Sobolev's inequality for an ellipsoidal well

A particle in three dimensions has H = −∇² − λv (ħ²/2m = 1), with v = 1/(s² + 1)² and s² = x² + 4y² − yz + 9z². Enclose the coupling λ* above which it binds.

Bounds are rounded outwards (lower ones down, upper ones up). Their gap and ratio come from the rounded numbers as printed.

Sobolev's inequality ∫|∇ψ|² ≥ 3(π/2)^(4/3)‖ψ‖₆² and Hölder's exclude binding while λ(∫v^(3/2))^(2/3) ≤ 3(π/2)^(4/3). The form s² has the matrix [[1, 0, 0], [0, 4, −1/2], [0, −1/2, 9]], with determinant 143/4 and trace 14. As ∫s²v^(3/2) ds = π/16, ∫v^(3/2) = 4π·(π/16)/√(143/4) = √143·π²/286, and λ* ≥ 3(143/4)^(1/3) > 9.88.

For a trial function f(s), cut off far out, |∇s|² averages to a third of the trace. Here f = 1/√(s² + 1) has ∫s²f′² ds = 3π/16 and ∫s²vf² ds = π/16, so λ* ≤ (14/3)·(3π/16)/(π/16) = 14.

So 9.88 ≤ λ* ≤ 14.00, a gap of 29% of the upper bound. The bounds' ratio is 1.42, of which a factor 1.42 is the arithmetic over the geometric mean of the matrix's eigenvalues.